Second-order bounds on the quadrupole moment Θ_zz of HBCl⁺

HBCl⁺ is linear, in the order H–B–Cl along z. It has B–H = 1.19 Å and B–Cl = 1.60 Å. Ĥ is the Coulomb Hamiltonian of 10 electrons (12 more are frozen) in 9 orbitals: 5σ² 6σ² 7σ² 2π⁴ of Hartree–Fock (RHF) in cc-pVDZ, and the 4 virtual combinations closest to the STO-3G space. Its rounded integrals define a finite-basis problem, not the continuum one. Energies are in Eh, with totals counted from E(RHF) = −484.468 Eh. The Fock levels are 5σ −1.457 (79% on Cl), 6σ −0.973 (45% on Cl), 7σ −0.893 (40% on B), 2π −0.797 (87% on Cl), 3π −0.125 (88% on B), 8σ 0.076 (52% on B) and 9σ 0.497 (50% on B). Percentages are uncertified weights of orbitals on atoms and, below, of vectors in excitations i → a of the RHF determinant (only the largest are listed).

ψ is the lowest of 1436 ¹A₁ states (in C₂v), and A is the quadrupole moment Θ_zz, ½Σq(3z² − r²) over all charges q, about the centre of nuclear charge (in ea₀²). Operators are projected on these states. Enclose ⟨A⟩ in ψ with a width quadratic in the error of the trial states φ: the normalized Møller–Plesset wavefunctions through a given order. A sharp floor under the second level may be used. Bounds are rounded outwards. Widths are taken from the printed bounds; other table entries, intermediate steps and diagnostics use unrounded values.

As exceptions, shares of the width and ratios quoted in the text come from the printed numbers. The bound s on the sine of φ's angle to ψ is rounded up.

The one-electron matrix of A has the rounded eigenvalues −21.12, −8.1, −4.03 (×2), −3.36, −1.59, 0.14 (×2), 0.35, and the nuclei and frozen electrons add 38.44. Filling the unrounded ones from either end with 5 pairs gives A₋ = −42.9 ≤ A ≤ A₊ = 29.8. The second ¹A₁ level (91% 2π → 3π), rounded down, is β = 0.251. A verified Cholesky factorization of Ĥ − β plus a rank-one term proves that only ψ lies below it (this step needs the whole matrix, and is not timed below). Let E and a be the means in φ, r = (Ĥ − E)φ, σ = ‖r‖ and f = (A − a)φ. By Temple and Eckart, the sine of φ's angle to ψ is at most s = σ/√(σ² + (β − E)²).

For x ⊥ φ, subtracting [Ĥ, |x⟩⟨φ| − |φ⟩⟨x|] from A leaves ⟨A⟩ unchanged since ψ is an eigenstate (the hypervirial theorem). In φ, the mean becomes a′ = a − 2⟨r, x⟩ and the spread ρ = ‖f − Kx‖, where K is Ĥ − E projected off φ. Splitting ψ along and across φ then puts ⟨A⟩ between a′ ∓ 2sρ + s²(A∓ − a′ ∓ 2σ‖x‖), and solving Kx ≈ f removes the term linear in s.

Order 8 has E = −0.0622 and σ = 0.03716, so s = 0.03716/√(0.03716² + 0.3132²) ≈ 0.118. It has a = 6.13, ‖f‖ = 9.000 and ⟨r, f⟩ = −0.000847. On f, K has mean 0.82678 and root mean square 0.86129, so the best multiple is x = (0.82678/0.86129²) f = 1.11 f, with ρ = 9.000×√(1 − (0.82678/0.86129)²) ≈ 2.52. With x minimizing ρ among m vectors f, Kf, …:
m | ms | ρ | ‖x‖ | a′ | 2sρ | lower | upper
0 | – | 9.00 | 0 | 6.13 | 2.12 | 3.3 | 8.6
1 | 3 | 2.52 | 10.0 | 6.13 | 0.594 | 4.8 | 7.1
2 | 8 | 2.02 | 10.5 | 6.12 | 0.476 | 4.9 | 7.0
4 | 14 | 0.836 | 11.7 | 6.13 | 0.197 | 5.2 | 6.7
8 | 20 | 0.234 | 12.1 | 6.13 | 0.0551 | 5.3 | 6.6
16 | 30 | 0.00571 | 12.2 | 6.13 | 0.00135 | 5.4 | 6.5
32 | 46 | 1.28×10⁻⁶ | 12.2 | 6.13 | 3.03×10⁻⁷ | 5.4 | 6.5

At m = 8 the bounds are 6.13 − 0.0551 − 0.0139×(49.03 + 0.90) and 6.13 + 0.0551 + 0.0139×(23.67 + 0.90). The two terms in ρ are then 8.5% of the width, against 80% at m = 0. The last x is 39% 7σ → 8σ, 24% 6σ → 8σ and 13% 7σ → 9σ, and its largest contributions to a′ − a are 0.030 (2π → 3π), −0.020 (2π² → 3π²) and −0.014 (6σ → 8σ).

Diagonalization gives 6.1, from which these errors are counted. Each row uses the first m within 15% of its best width, and the last column divides its width by 0.384, the distance from RHF's 6.515 to the uncertified true 6.131 (A₋ or A₊ marks a bound no better than that):
φ | dimension | σ | s | error of a | of the last a′ | width at m = 0 | m used | lower | upper | relative width
RHF | 1 | 0.307 | 0.775 | 0.38 | 0.11 | 69 | 2 | −31 | 28 | 150
order 1 | 78 | 0.131 | 0.396 | 0.29 | 0.023 | 27 | 4 | −3 | 11 | 36
order 2 | 751 | 0.0840 | 0.262 | 0.14 | 0.0070 | 15 | 4 | 2.3 | 8.3 | 16
order 3 | 1380 | 0.0669 | 0.210 | 0.066 | 0.0030 | 12 | 8 | 3.8 | 7.4 | 9.4
order 4 | 1436 | 0.0582 | 0.183 | 0.021 | 0.0018 | 9.1 | 8 | 4.3 | 7.1 | 7.3
order 6 | 1436 | 0.0459 | 0.145 | 0.00071 | 0.00091 | 6.9 | 8 | 5.0 | 6.8 | 4.7
order 8 | 1436 | 0.0372 | 0.118 | −0.0018 | 0.00058 | 5.3 | 8 | 5.3 | 6.6 | 3.4

From order 1 to order 8, s falls 3.4-fold, the plain width 5.1-fold and the corrected one 11-fold. ⟨A⟩ is positive, as order 2 is the first to prove. Of the uncertified shift, −0.384, changes of occupation (chiefly 6σ −0.023, 7σ −0.023, 2π −0.048, 3π +0.056 and 8σ +0.027) supply −0.219. The other −0.165 is off-diagonal, A_pq times the density matrix, with its largest terms from 2π–3π (4×0.679×(−0.0634) ≈ −0.17), 7σ–9σ (2×3.68×(−0.0206) ≈ −0.15) and 7σ–8σ (2×4.12×0.0128 ≈ 0.11).

Changing B–Cl from 1.60 Å, with new orbitals, order 8 gives:
B–Cl | RHF | range | s | m | ρ | a′ | lower | upper
1.40 Å | 4.68 | [−37.5, 25.2] | 0.0077 | 16 | 0.0014 | 4.4001 | 4.3976 | 4.4014
1.90 Å | 9.62 | [−52.6, 37.5] | 0.92 | 0 | 10 | 9 | A₋ | A₊
2.20 Å | 12.85 | [−65, 46] | 1.0 | 0 | 12 | 12 | A₋ | A₊
2.60 Å | 16.84 | [−83, 59] | 0.82 | 2 | 4.1 | 17 | −59 | 55